H₅⁴⁺ as an irregular planar cluster, lowest π state: a lower bound from the local energy, built term by term

An electron moves around these fixed nuclei, with positions (x, y, z) in bohr:
  1: charge 1 at (0.6, 0.4, 0)
  2: charge 1 at (−0.1, −1.1, 0)
  3: charge 1 at (2.5, 0, 0)
  4: charge 1 at (−1.1, 1.1, 0)
  5: charge 1 at (−1.9, −0.4, 0)
E is the lowest level that is odd in z. In atomic units, without the constant repulsion between the nuclei, H = −∇²/2 + V, where V is the sum over the nuclei of −(charge)/(distance from the nucleus). The lowest such state is χ = z times a positive function, as it has no nodes beyond those that its symmetry forces. Since ∇²χ = 0, ∇²(χf) = χΔf, where Δf = ∇²f + 2∇χ·∇f/χ.
A variational calculation with many Gaussians gives E ≈ −1.5628 (computed). The task is to prove a lower bound without a basis set.

Terms that are alike share a coefficient, and are written as sums:
  Σ is over all the nuclei
  Σ_A is over nucleus 1
  Σ_B is over nucleus 2
  Σ_C is over nucleus 3
  Σ_D is over nucleus 4
  Σ_F is over nucleus 5
  Σ_L is over the pair (4, 5), 1.7 apart
  Σ_M is over the pair (1, 4), 1.8 apart
  Σ_N is over the pair (1, 3), 1.9 apart
  Σ_O is over the pair (2, 5), 1.9 apart
  Σ_P is over the pair (2, 4), 2.4 apart
  Σ_T is over the triple (1, 2, 4)
Inside a sum, a, b and d are the electron's distances from the first, second and third nucleus. So |∇a| = 1 and Δa = 4/a, and c = ∇a·∇b is the cosine of the angle between the directions to the two nuclei. Also r² = x² + y² + z².

The local energy of φ = χ exp(−S) is
  W = Hφ/φ = V + ΔS/2 − |∇S|²/2.
For any state ψ of this symmetry, integration by parts gives ⟨ψ|H − W|ψ⟩ = ∫|∇ψ − ψ∇φ/φ|²/2 ≥ 0, so E ≥ inf W (Barta's inequality). Here S must be finite inside the region. It may have cusps, but no kink across a surface, which would add a delta function to W. W is concave in the coefficients of S, so optimizing them is a convex problem with one constraint for each configuration, and only a few constraints are active. Adding a multiple of f to S changes W at the rate Δf/2 − ∇S·∇f. It can raise the best bound by at most its coefficient times the sum of these rates, weighted by the active constraints' Lagrange multipliers. Limits are for ε → 0⁺. Where W diverges, the constraint is that its leading coefficient is not negative, and the rates are those of that coefficient. The rates use the printed coefficients. Multipliers and optimized values are only computed. The multipliers add up to 1, apart from those where W diverges, and negligible ones are left out. “Proved” means that W ≥ the bound was verified for all configurations by interval arithmetic on boxes, with 1/r as a coordinate far away, and with each pole bounded through its coefficient. Proved bounds are rounded down, and the gaps and their percentages come from the bounds and E as printed.

Start with S = α Σ_A(a) + β Σ_B(a) + γ Σ_C(a) + δ Σ_D(a) + η Σ_F(a), a product of orbitals on all the nuclei. W's poles at the nuclei must not be negative, so α ≥ 1/2, β ≥ 1/2, γ ≥ 1/2, δ ≥ 1/2 and η ≥ 1/2. But far away all the ∇a are parallel, so |∇S|² tends to at least 25/4, and the best bound is only −25/8. S needs each cusp only near its own nucleus.

Each new term comes from a scan of simple ones, with additive constants sized from the variational calculation. Every candidate in turn is added, with all the coefficients roughly optimized, and one is picked by how close its bound comes to the computed E, with a penalty for a long formula. The other candidates shown are sampled afterwards, favouring those that gain, but leaving out any that beat it or nearly tie. Pairs of the candidates shown are tried too, though some may be skipped. A pair is kept only if it looks clearly better than those tried that include the term picked and have no tiny coefficient. The search also tries dropping a term that it added earlier, or changing any additive constant in it. These tries are reported only when they are adopted.

Round 1. About 390 candidates are tried for a term ζf, including these:
  f = ln(Σ(exp(−0.6a))), for which, with m for the sum, ∇m = Σ((−0.6 exp(−0.6a))∇a), Δm = Σ((0.36 − 2.4/a) exp(−0.6a)) and Δf = Δm/m − |∇m|²/m².
  f = Σ_O(ln(a + b)), Δf = Σ_O(4/(a(a + b)) + 4/(b(a + b)) − 2(1 + c)/(a + b)²).
  f = Σ_N(1/(a² + b²)), Δf = Σ_N(−20/(a² + b²)² + 8a²/(a² + b²)³ + 8b²/(a² + b²)³ + 16abc/(a² + b²)³).
  f = Σ_L((a − b)²), Δf = Σ_L(20 − 8a/b − 8b/a − 4c).
  f = Σ_F(1/(1 + a²)), Δf = Σ_F(8a²/(1 + a²)³ − 10/(1 + a²)²).
With all the coefficients optimized again:
  f | best ζ | bound
  ln(Σ(exp(−0.6a))) | −1.3 | −1.596
  Σ_O(ln(a + b)) | 1.1 | −2.668
  Σ_N(1/(a² + b²)) | no gain (meaning under about 1% of what is left to gain)
  Σ_L((a − b)²) | −0.065 | −2.534
  Σ_F(1/(1 + a²)) | no gain
Keep ln(Σ(exp(−0.6a))), so that S = α Σ_A(a) + β Σ_B(a) + γ Σ_C(a) + δ Σ_D(a) + η Σ_F(a) + ζ ln(Σ(exp(−0.6a))).
With ζ = −1.35, η = 0.13, δ = 0.16, γ = 0.09, β = 0.17 and α = 0.175, E ≥ −1.598 is proved, which leaves a gap of 0.035 to the computed E.
At the optimum, the active constraints are:
  (1) (0.3, 0.1, 1.5), 1.6 from nucleus 1: multiplier 0.64
  (2) (−2.47, 0.95, 0), 1.4 from nucleus 4: multiplier 0.19
  (3) (−0.2, −2.1, 0), 1.0 from nucleus 2: multiplier 0.14
  (4) (0.9, 1.3, 0), 0.95 from nucleus 1: multiplier 0.03

Round 2. About 300 candidates are tried for a term κf, including these:
  f = Σ_T(abd/(a + b + d)³).
  f = Σ_P(ln(a + b)), Δf = Σ_P(4/(a(a + b)) + 4/(b(a + b)) − 2(1 + c)/(a + b)²).
  f = √(10 + r²), Δf = 5/√(10 + r²) − r²/((10 + r²)√(10 + r²)).
  f = 1/Σ(1/(1 + a)), for which, with m for the sum, ∇m = Σ((−1/(1 + a)²)∇a), Δm = Σ(2/(1 + a)³ − 4/(a(1 + a)²)) and Δf = 2|∇m|²/m³ − Δm/m².
  f = √(1 + r²), Δf = 5/√(1 + r²) − r²/((1 + r²)√(1 + r²)).
  f = Σ_P(1/(a² + b²)), Δf = Σ_P(−20/(a² + b²)² + 8a²/(a² + b²)³ + 8b²/(a² + b²)³ + 16abc/(a² + b²)³).
  f = Σ_N(a/(5 + b)), Δf = Σ_N(4/(a(5 + b)) − 4a/(b(5 + b)²) − 2c/(5 + b)² + 2a/(5 + b)³).
With all the coefficients optimized again:
  f | rates at (1), (2), (3), (4) | weighted sum | best κ | bound
  Σ_T(abd/(a + b + d)³) | −0.0046, 0.0020, 0.0054, 0.0052 | −0.0017 | −0.52 | −1.596
  Σ_P(ln(a + b)) | −0.049, −0.16, −0.12, −0.080 | −0.081 | −0.19 | −1.582
  √(10 + r²) | 0.18, −0.30, −0.13, 0.16 | 0.045 | 0.46 | −1.579
  1/Σ(1/(1 + a)) | −0.0030, −0.021, 0.0013, 0.075 | −0.0035 | −0.32 | −1.596
  √(1 + r²) | 0.214, −0.521, −0.328, 0.172 | −0.0028 | no gain
  Σ_P(1/(a² + b²)) | 0.036, 0.053, 0.051, 0.038 | 0.041 | 0.12 | −1.592
  Σ_N(a/(5 + b)) | 0.017, −0.044, −0.061, 0.12 | −0.0024 | no gain
Keep √(10 + r²), so that S = α Σ_A(a) + β Σ_B(a) + γ Σ_C(a) + δ Σ_D(a) + η Σ_F(a) + ζ ln(Σ(exp(−0.6a))) + κ√(10 + r²).
With κ = 0.46, ζ = −1.8, η = 0.03, δ = 0.02, γ = −0.038, β = 0.05 and α = 0.091, E ≥ −1.5792 is proved, which leaves a gap of 0.016.
At the optimum, the active constraints are:
  (1) (0.68, −0.38, 1.14), 1.4 from nucleus 1: multiplier 0.47
  (2) (−2.7, 1.2, 0), 1.6 from nucleus 4: multiplier 0.3
  (3) (−0.6, 0, 1), 1.6 from nuclei 1, 2 and 4: multiplier 0.14
  (4) (−0.1, 0.3, 3.6), 3.7 from nucleus 1: multiplier 0.09

Round 3. About 300 candidates are tried for a term νf, including these:
  f = Σ_M(b/(5 + a)), Δf = Σ_M(4/(b(5 + a)) − 4b/(a(5 + a)²) − 2c/(5 + a)² + 2b/(5 + a)³).
  f = ln(Σ(1/(1 + a)²)), for which, with m for the sum, ∇m = Σ((−2/(1 + a)³)∇a), Δm = Σ(6/(1 + a)⁴ − 8/(a(1 + a)³)) and Δf = Δm/m − |∇m|²/m².
  f = Σ_O(1/(3 + ab)), Δf = Σ_O(−4a/(b(3 + ab)²) − 4b/(a(3 + ab)²) − 2c/(3 + ab)² + 2a²/(3 + ab)³ + 2b²/(3 + ab)³ + 4abc/(3 + ab)³).
  f = ln(Σ(1/(1 + a)⁴)), for which, with m for the sum, ∇m = Σ((−4/(1 + a)⁵)∇a), Δm = Σ(20/(1 + a)⁶ − 16/(a(1 + a)⁵)) and Δf = Δm/m − |∇m|²/m².
  f = Σ_P((a − b)³), Δf = Σ_P(−12a²/b + 48a + 12b²/a − 48b − 12ac + 12bc).
  f = Σ_N(1/(a + b)), Δf = Σ_N(−4/(a(a + b)²) − 4/(b(a + b)²) + 4(1 + c)/(a + b)³).
  f = Σ_M(1/(1 + ab)), Δf = Σ_M(−4a/(b(1 + ab)²) − 4b/(a(1 + ab)²) − 2c/(1 + ab)² + 2a²/(1 + ab)³ + 2b²/(1 + ab)³ + 4abc/(1 + ab)³).
With all the coefficients optimized again:
  f | rates at (1), (2), (3), (4) | weighted sum | best ν | bound
  Σ_M(b/(5 + a)) | −0.052, 0.0015, 0.095, −0.059 | −0.016 | −0.19 | −1.5772
  ln(Σ(1/(1 + a)²)) | −0.037, 0.30, −0.18, 0.40 | 0.083 | 0.057 | −1.5751
  Σ_O(1/(3 + ab)) | 0.0046, 0.042, −0.045, 0.026 | 0.011 | 0.27 | −1.5770
  ln(Σ(1/(1 + a)⁴)) | 0.099, 0.66, −0.025, 0.84 | 0.32 | 0.020 | −1.5735
  Σ_P((a − b)³) | −1.9, −5.7, 0, 0.049 | −2.6 | −0.00047 | −1.5778
  Σ_N(1/(a + b)) | −0.030, 0.029, 0.0029, 0.032 | −0.0021 | no gain
  Σ_M(1/(1 + ab)) | 0.054, 0.10, −0.042, 0.041 | 0.053 | 0.035 | −1.5771
Keep ln(Σ(1/(1 + a)⁴)), so that S = α Σ_A(a) + β Σ_B(a) + γ Σ_C(a) + δ Σ_D(a) + η Σ_F(a) + ζ ln(Σ(exp(−0.6a))) + κ√(10 + r²) + ν ln(Σ(1/(1 + a)⁴)).
With ν = 0.02, κ = 0.42, ζ = −1.81, η = 0.024, δ = 0.0421, γ = −0.025, β = 0.0601 and α = 0.092, E ≥ −1.5738 is proved, which leaves a gap of 0.011.
At the optimum, the active constraints with the largest multipliers are:
  (1) (0.52, −0.29, 1.27), 1.4 from nucleus 1: multiplier 0.5
  (2) (−0.1, −0.5, 3.4), 3.5 from nucleus 2: multiplier 0.21
  (3) (−2.3, 1, 0), 1.2 from nucleus 4: multiplier 0.18
  (4) (−0.8, −0.1, 1.1), 1.6 from nuclei 2 and 5: multiplier 0.1

Round 4. About 290 candidates are tried for a term τf, including these:
  f = Σ_N((a − b)²/(a + b)²), Δf = Σ_N(8(a − b)/(a(a + b)²) − 8(a − b)/(b(a + b)²) + 4(1 − c)/(a + b)² − 8(a − b)²/(a(a + b)³) − 8(a − b)²/(b(a + b)³) + 12(1 + c)(a − b)²/(a + b)⁴).
  f = z²/√(1 + r²), Δf = −9z²/((1 + r²)√(1 + r²)) + 3r²z²/((1 + r²)²√(1 + r²)) + 6/√(1 + r²).
  f = Σ_P(ln(10 + ab)), Δf = Σ_P(4a/(b(10 + ab)) + 4b/(a(10 + ab)) + 2c/(10 + ab) − a²/(10 + ab)² − b²/(10 + ab)² − 2abc/(10 + ab)²).
  f = Σ_M((a − b)²), Δf = Σ_M(20 − 8a/b − 8b/a − 4c).
  f = Σ_M(ln(10 + ab)), Δf = Σ_M(4a/(b(10 + ab)) + 4b/(a(10 + ab)) + 2c/(10 + ab) − a²/(10 + ab)² − b²/(10 + ab)² − 2abc/(10 + ab)²).
With all the coefficients optimized again:
  f | best τ | bound
  Σ_N((a − b)²/(a + b)²) | no gain
  z²/√(1 + r²) | −0.0017 | −1.5731
  Σ_P(ln(10 + ab)) | 0.093 | −1.5728
  Σ_M((a − b)²) | −0.0030 | −1.5716
  Σ_M(ln(10 + ab)) | 0.092 | −1.5715
Keep Σ_M(ln(10 + ab)), so that S = α Σ_A(a) + β Σ_B(a) + γ Σ_C(a) + δ Σ_D(a) + η Σ_F(a) + ζ ln(Σ(exp(−0.6a))) + κ√(10 + r²) + ν ln(Σ(1/(1 + a)⁴)) + τ Σ_M(ln(10 + ab)).
With τ = 0.09, ν = 0.018, κ = 0.41, ζ = −1.753, η = 0.033, δ = 0.035, γ = −0.024, β = 0.0687 and α = 0.089, E ≥ −1.5718 is proved, which leaves a gap of 0.0090.

So far, S = 0.089 Σ_A(a) + 0.0687 Σ_B(a) − 0.024 Σ_C(a) + 0.035 Σ_D(a) + 0.033 Σ_F(a) − 1.753 ln(Σ(exp(−0.6a))) + 0.41√(10 + r²) + 0.018 ln(Σ(1/(1 + a)⁴)) + 0.09 Σ_M(ln(10 + ab))
gives E ≥ −1.5718. The gap is 0.58% of the binding energy, −E.

The search went further. Those steps are left out, as each gained little or was not proved, but they did lead to a better bound. The best one proved is E ≥ −1.5708, which leaves a gap of 0.0080, and comes from
  S = 0.0885 Σ_A(a) + 0.0644 Σ_B(a) − 0.018 Σ_C(a) + 0.037 Σ_D(a) + 0.034 Σ_F(a) − 1.755 ln(Σ(exp(−0.6a))) + 0.41√(10 + r²) + 0.017 ln(Σ(1/(1 + a)⁴)) + 0.07 Σ_M(ln(10 + ab)) + 0.003 Σ_L(ln(1 + (a − b)²)).